Magnetization curves of an Ising model on the rectangular lattice, with J₁, J₂, J₃, J₄ and J₅

The infinite rectangular lattice consists of the integer points (x, y), with metric R² = x² + 2y². Each site has a spin σ = ±1, and H = Σ J σᵢσⱼ, counting each pair once, with couplings labelled by symmetry class.

class | R² | example | pairs per site
1 | 1 | (0,0) to (1,0) | 1
2 | 2 | (0,0) to (0,1) | 1
3 | 3 | (0,0) to (1,1) | 2
4 | 4 | (0,0) to (2,0) | 1
5 | 6 | (0,0) to (2,1) | 2

Bound the least energy per site E₀ at each magnetization M from 0 to 1, for (J₁, J₂, J₃, J₄, J₅) = (8, 2, 1, 2, 2), (2, 2, 2, 2, 1), (20, 11, 5, 8, 8), (20, 4, 5, 5, 1), (4, 1, 1, 1, 1), (5, 4, 5, 1, 3), (4, 2, 1, 1, 1) and (8, 4, 2, 1, 2).

With spatial averages M = ⟨σ⟩ and C = ⟨σᵢσⱼ⟩, the energy per site is E = J₁C₁ + J₂C₂ + 2J₃C₃ + J₄C₄ + 2J₅C₅. An inequality that holds in every state of a small cluster can be averaged over all the cluster's symmetry images. That makes it a linear constraint on these moments in any configuration, periodic or not. Below, a, b, c, … are the values on a cluster's sites, in order, and brackets give the classes of their pairs. Coexisting domains of two structures attain the chord between their points (M, E). Kanamori's method proves a chord to be E₀ by writing E minus the chord as a sum of nonnegative terms.

For (8, 2, 1, 2, 2), E = 8C₁ + 2C₂ + 2C₃ + 2C₄ + 4C₅. A search of periodic cells suggests these structures, with moments (M, C₁, C₂, C₃, C₄, C₅):
I: σ = −1 only where x + y ≡ 0 mod 2 (2-site cell); (0, −1, −1, 1, 1, −1); E = −10
II: σ = −1 only where x ≡ 0 mod 3 (3-site cell); (1/3, −1/3, 1, −1/3, −1/3, −1/3); E = −10/3
III: σ = −1 only where x − y ≡ 0 mod 4 (4-site cell); (1/2, 0, 0, 1/2, 0, 0); E = 1
IV: σ = −1 only where 2x + 3y ≡ 0 mod 6 (6-site cell); (2/3, 1/3, 1/3, 1/3, 1/3, 1/3); E = 6
V: σ = +1 everywhere; (1, 1, 1, 1, 1, 1); E = 18

On the pair a (0,0), b (2,1) [in class 5], L₁ = ⟨(1−a)(1−b)⟩ = 1 − 2M + C₅ ≥ 0.
On (0,0), (1,0) [in class 1], L₂ = ⟨(1−a)(1−b)⟩ = 1 − 2M + C₁ ≥ 0.
On the 4-site cluster a (0,0), b (1,0), c (2,0), d (0,1) [ab, bc in class 1; ad in 2; bd in 3; ac in 4; cd in 5], ⟨(a+b+c+d−1)²⟩ = 5 − 8M + 4C₁ + 2C₂ + 2C₃ + 2C₄ + 2C₅ ≥ 1, as the sum is odd, so L₃ = 2 − 4M + 2C₁ + C₂ + C₃ + C₄ + C₅ ≥ 0.
Chord I–II is exact, as E − (20M − 10) = 2L₁ + 4L₂ + 2L₃ ≥ 0.
On a (0,0), b (1,0), c (2,0), d (0,1), e (2,1) [ab, bc in 1; ad, ce in 2; bd, be in 3; ac, de in 4; ae, cd in 5], ⟨(a+b+c+d+e−2)²⟩ = 9 − 20M + 4C₁ + 4C₂ + 4C₃ + 4C₄ + 4C₅ ≥ 1, so L₄ = 2 − 5M + C₁ + C₂ + C₃ + C₄ + C₅ ≥ 0.
Chord II–III is exact, as E − (26M − 12) = 2L₁ + 6L₂ + 2L₄ ≥ 0.
On (0,0), (2,0) [in class 4], L₅ = ⟨(1−a)(1−b)⟩ = 1 − 2M + C₄ ≥ 0.
On (0,0), (0,1) [in class 2], L₆ = ⟨(1−a)(1−b)⟩ = 1 − 2M + C₂ ≥ 0.
On a (0,0), b (1,0), c (2,0), d (0,1), e (1,1), f (2,1) [ab, bc, de, ef in 1; ad, be, cf in 2; ae, bd, bf, ce in 3; ac, df in 4; af, cd in 5], ⟨(a+b+c+d+e+f−3)²⟩ = 15 − 36M + 8C₁ + 6C₂ + 8C₃ + 4C₄ + 4C₅ ≥ 1, so L₇ = 7 − 18M + 4C₁ + 3C₂ + 4C₃ + 2C₄ + 2C₅ ≥ 0.
Chord III–IV is exact, as E − (30M − 14) = 3L₁ + 6L₂ + L₅ + (1/2)L₆ + (1/2)L₇ ≥ 0.
On (0,0), (1,1) [in class 3], L₈ = ⟨(1−a)(1−b)⟩ = 1 − 2M + C₃ ≥ 0.
Chord IV–V is exact, as E − (36M − 18) = 4L₁ + 8L₂ + 2L₅ + 2L₆ + 2L₈ ≥ 0.

So in a field, with energy E − hM, M = 0 for 0 < h < 20, M = 1/3 for 20 < h < 26, M = 1/2 for 26 < h < 30, M = 2/3 for 30 < h < 36 and M = 1 for h > 36. A linear program at fixed M also bounds E₀, starting from the range that the one-site moment leaves each term alone (Fréchet's inequalities). The table gives its bound at the M of I, II, III and IV as larger clusters are admitted, and the worst gap there, relative to the 10 by which I beats a random arrangement with the same M, which has E = 0.

M | 0 | 1/3 | 1/2 | 2/3 | gap
each term alone (Fréchet) | −18 | −6 | 0 | 6 | 80%
plus L on ≤ 4 sites | −10 | −10/3 | 0 | 6 | 10%
plus L on ≤ 5 sites | −10 | −10/3 | 1 | 6 | 0
plus L on ≤ 6 sites | −10 | −10/3 | 1 | 6 | 0

For (2, 2, 2, 2, 1), E = 2C₁ + 2C₂ + 4C₃ + 2C₄ + 2C₅. The candidates are:
VI: σ = −1 only where y ≡ 0 mod 2 (2-site cell); (0, 1, −1, −1, 1, −1); E = −4
II: M = 1/3, E = −4/3
VII: σ = −1 only at (0,0), (1,2), with periods (2,2), (2,−2) (8-site cell); (1/2, 1/2, 0, 0, 0, 0); E = 1
IV: M = 2/3, E = 4
V: M = 1, E = 12

On a (0,0), b (1,0), c (0,1), d (2,1) [ab in 1; ac in 2; bc, bd in 3; cd in 4; ad in 5], ⟨(a+b+c+d−1)²⟩ = 5 − 8M + 2C₁ + 2C₂ + 4C₃ + 2C₄ + 2C₅ ≥ 1, so L₉ = 2 − 4M + C₁ + C₂ + 2C₃ + C₄ + C₅ ≥ 0.
Chord VI–II is exact, as E − (8M − 4) = 2L₉ ≥ 0.
Chord II–VII is exact, as E − (14M − 6) = 2L₄ + 2L₈ ≥ 0.
Chord VII–IV is exact, as E − (18M − 8) = L₁ + L₅ + (1/2)L₆ + (1/2)L₇ + 2L₈ ≥ 0.
Chord IV–V is exact, as E − (24M − 12) = 2L₁ + 2L₂ + 2L₅ + 2L₆ + 4L₈ ≥ 0.
So M = 0 for 0 < h < 8, M = 1/3 for 8 < h < 14, M = 1/2 for 14 < h < 18, M = 2/3 for 18 < h < 24 and M = 1 for h > 24. At M = 0 the linear program's bound, with Fréchet's inequalities always kept, drops from −4 to −6 without L₉. No other single L matters there.

For (20, 11, 5, 8, 8), E = 20C₁ + 11C₂ + 10C₃ + 8C₄ + 16C₅. The candidates are:
I: M = 0, E = −29
VIII: σ = −1 only where x + 3y ≡ 0, 2 mod 6 (6-site cell); (1/3, −1/3, −1/3, 1/3, 1/3, −1/3); E = −29/3
III: M = 1/2, E = 5
IV: M = 2/3, E = 65/3
V: M = 1, E = 65

On the rectangle a (0,0), b (1,0), c (0,1), d (1,1) [ab, cd in 1; ac, bd in 2; ad, bc in 3], ⟨(a+b+c+d−1)²⟩ = 5 − 8M + 4C₁ + 4C₂ + 4C₃ ≥ 1, so L₁₀ = 1 − 2M + C₁ + C₂ + C₃ ≥ 0.
Chord I–VIII is exact, as E − (58M − 29) = 8L₁ + 2L₂ + 8L₃ + L₆ + 2L₁₀ ≥ 0.
Chord VIII–III is exact, as E − (88M − 39) = 8L₁ + 10L₂ + 6L₄ + 2L₆ + L₇ ≥ 0.
Chord III–IV is exact, as E − (100M − 45) = 11L₁ + 10L₂ + 3L₅ + (7/2)L₆ + (5/2)L₇ ≥ 0.
Chord IV–V is exact, as E − (130M − 65) = 16L₁ + 20L₂ + 8L₅ + 11L₆ + 10L₈ ≥ 0.
So M = 0 for 0 < h < 58, M = 1/3 for 58 < h < 88, M = 1/2 for 88 < h < 100, M = 2/3 for 100 < h < 130 and M = 1 for h > 130. At M = 0 the linear program's bound drops from −29 to −37 without L₃. No other single L matters there.

For (20, 4, 5, 5, 1), E = 20C₁ + 4C₂ + 10C₃ + 5C₄ + 2C₅. The candidates are:
IX: σ = −1 only where x ≡ 0 mod 2 (2-site cell); (0, −1, 1, −1, 1, 1); E = −19
II: M = 1/3, E = −25/3
X: σ = −1 only where x + 2y ≡ 0 mod 4 (4-site cell); (1/2, 0, 0, 0, 0, 1); E = 2
IV: M = 2/3, E = 41/3
V: M = 1, E = 41

On (0,0), (1,0), (2,1) [ab in 1; bc in 3; ac in 5], (a+b+c)² ≥ 1 gives L₁₁ = 1 + C₁ + C₃ + C₅ ≥ 0.
On (0,0), (1,0), (2,0) [ab, bc in 1; ac in 4], (a+b+c)² ≥ 1 gives L₁₂ = 1 + 2C₁ + C₄ ≥ 0.
On a (−1,0), b (0,0), c (1,0), d (0,1) [ab, bc in 1; bd in 2; ad, cd in 3; ac in 4], ⟨(a+b+c+d−1)²⟩ = 5 − 8M + 4C₁ + 2C₂ + 4C₃ + 2C₄ ≥ 1, so L₁₃ = 2 − 4M + 2C₁ + C₂ + 2C₃ + C₄ ≥ 0.
Chord IX–II is exact, as E − (32M − 19) = 8L₂ + 2L₁₁ + L₁₂ + 4L₁₃ ≥ 0.
Chord II–X is exact, as E − (62M − 29) = 14L₂ + 2L₅ + L₇ + 4L₈ + L₁₃ ≥ 0.
Chord X–IV is exact, as E − (70M − 33) = 16L₂ + 3L₅ + L₆ + L₇ + 6L₈ ≥ 0.
Chord IV–V is exact, as E − (82M − 41) = 2L₁ + 20L₂ + 5L₅ + 4L₆ + 10L₈ ≥ 0.
So M = 0 for 0 < h < 32, M = 1/3 for 32 < h < 62, M = 1/2 for 62 < h < 70, M = 2/3 for 70 < h < 82 and M = 1 for h > 82. At M = 0 the linear program's bound drops from −19 to −23 without L₁₁ and −21 without L₁₂. No other single L matters there.

For (4, 1, 1, 1, 1), E = 4C₁ + C₂ + 2C₃ + C₄ + 2C₅. The candidates are:
I: M = 0, E = −4
II: M = 1/3, E = −2
IV: M = 2/3, E = 10/3
V: M = 1, E = 10

Chord I–II is exact, as E − (6M − 4) = L₂ + L₃ + L₁₁ ≥ 0.
Chord II–IV is exact, as E − (16M − 22/3) = (4/3)L₁ + (8/3)L₂ + (1/3)L₅ + (1/3)L₇ + (2/3)L₈ ≥ 0.
Chord IV–V is exact, as E − (20M − 10) = 2L₁ + 4L₂ + L₅ + L₆ + 2L₈ ≥ 0.
So M = 0 for 0 < h < 6, M = 1/3 for 6 < h < 16, M = 2/3 for 16 < h < 20 and M = 1 for h > 20. At M = 0 the linear program's bound drops from −4 to −6 without L₁₁. No other single L matters there.

For (5, 4, 5, 1, 3), E = 5C₁ + 4C₂ + 10C₃ + C₄ + 6C₅. The candidates are:
VI: M = 0, E = −14
XI: σ = −1 only where 2x + 3y ≡ 0, 2 mod 6 (6-site cell); (1/3, 1/3, −1/3, −1/3, 1/3, −1/3); E = −14/3
XII: σ = −1 only where 2x + y ≡ 0 mod 4 (4-site cell); (1/2, 0, 0, 0, 1, 0); E = 1
IV: M = 2/3, E = 26/3
V: M = 1, E = 26

On the parallelogram a (−1,0), b (0,0), c (0,1), d (1,1) [ab, cd in 1; bc in 2; ac, bd in 3; ad in 5], ⟨(a+b+c+d−1)²⟩ = 5 − 8M + 4C₁ + 2C₂ + 4C₃ + 2C₅ ≥ 1, so L₁₄ = 2 − 4M + 2C₁ + C₂ + 2C₃ + C₅ ≥ 0.
Chord VI–XI is exact, as E − (28M − 14) = 4L₁ + 4L₈ + L₉ + 2L₁₀ + L₁₄ ≥ 0.
Chord XI–XII is exact, as E − (34M − 16) = (9/2)L₁ + (1/2)L₇ + 5L₈ + 2L₁₀ + (1/2)L₁₄ ≥ 0.
Chord XII–IV is exact, as E − (46M − 22) = 5L₁ + 3L₂ + (5/2)L₆ + (1/2)L₇ + 8L₈ ≥ 0.
Chord IV–V is exact, as E − (52M − 26) = 6L₁ + 5L₂ + L₅ + 4L₆ + 10L₈ ≥ 0.
So M = 0 for 0 < h < 28, M = 1/3 for 28 < h < 34, M = 1/2 for 34 < h < 46, M = 2/3 for 46 < h < 52 and M = 1 for h > 52. At M = 0 the linear program's bound drops from −14 to −15 without L₉. No other single L matters there.

For (4, 2, 1, 1, 1), E = 4C₁ + 2C₂ + 2C₃ + C₄ + 2C₅. The candidates are:
I: M = 0, E = −5
VIII: M = 1/3, E = −5/3
IV: M = 2/3, E = 11/3
V: M = 1, E = 11

Chord I–VIII is exact, as E − (10M − 5) = L₁ + L₂ + L₃ + L₁₀ ≥ 0.
Chord VIII–IV is exact, as E − (16M − 7) = L₁ + 2L₂ + (1/2)L₆ + (1/2)L₇ ≥ 0.
Chord IV–V is exact, as E − (22M − 11) = 2L₁ + 4L₂ + L₅ + 2L₆ + 2L₈ ≥ 0.
So M = 0 for 0 < h < 10, M = 1/3 for 10 < h < 16, M = 2/3 for 16 < h < 22 and M = 1 for h > 22.

For (8, 4, 2, 1, 2), E = 8C₁ + 4C₂ + 4C₃ + C₄ + 4C₅. The candidates are:
I: M = 0, E = −11
VIII: M = 1/3, E = −11/3
XII: M = 1/2, E = 1
IV: M = 2/3, E = 7
V: M = 1, E = 21

Chord I–VIII is exact, as E − (22M − 11) = 3L₁ + 3L₂ + L₃ + 3L₁₀ ≥ 0.
Chord VIII–XII is exact, as E − (28M − 13) = 3L₁ + 4L₂ + (1/2)L₆ + (1/2)L₇ + 2L₁₀ ≥ 0.
Chord XII–IV is exact, as E − (36M − 17) = 3L₁ + 6L₂ + (5/2)L₆ + (1/2)L₇ + 2L₈ ≥ 0.
Chord IV–V is exact, as E − (42M − 21) = 4L₁ + 8L₂ + L₅ + 4L₆ + 4L₈ ≥ 0.
So M = 0 for 0 < h < 22, M = 1/3 for 22 < h < 28, M = 1/2 for 28 < h < 36, M = 2/3 for 36 < h < 42 and M = 1 for h > 42.

The searches whose results were kept took 0.03 s, with candidate clusters and inequalities already listed.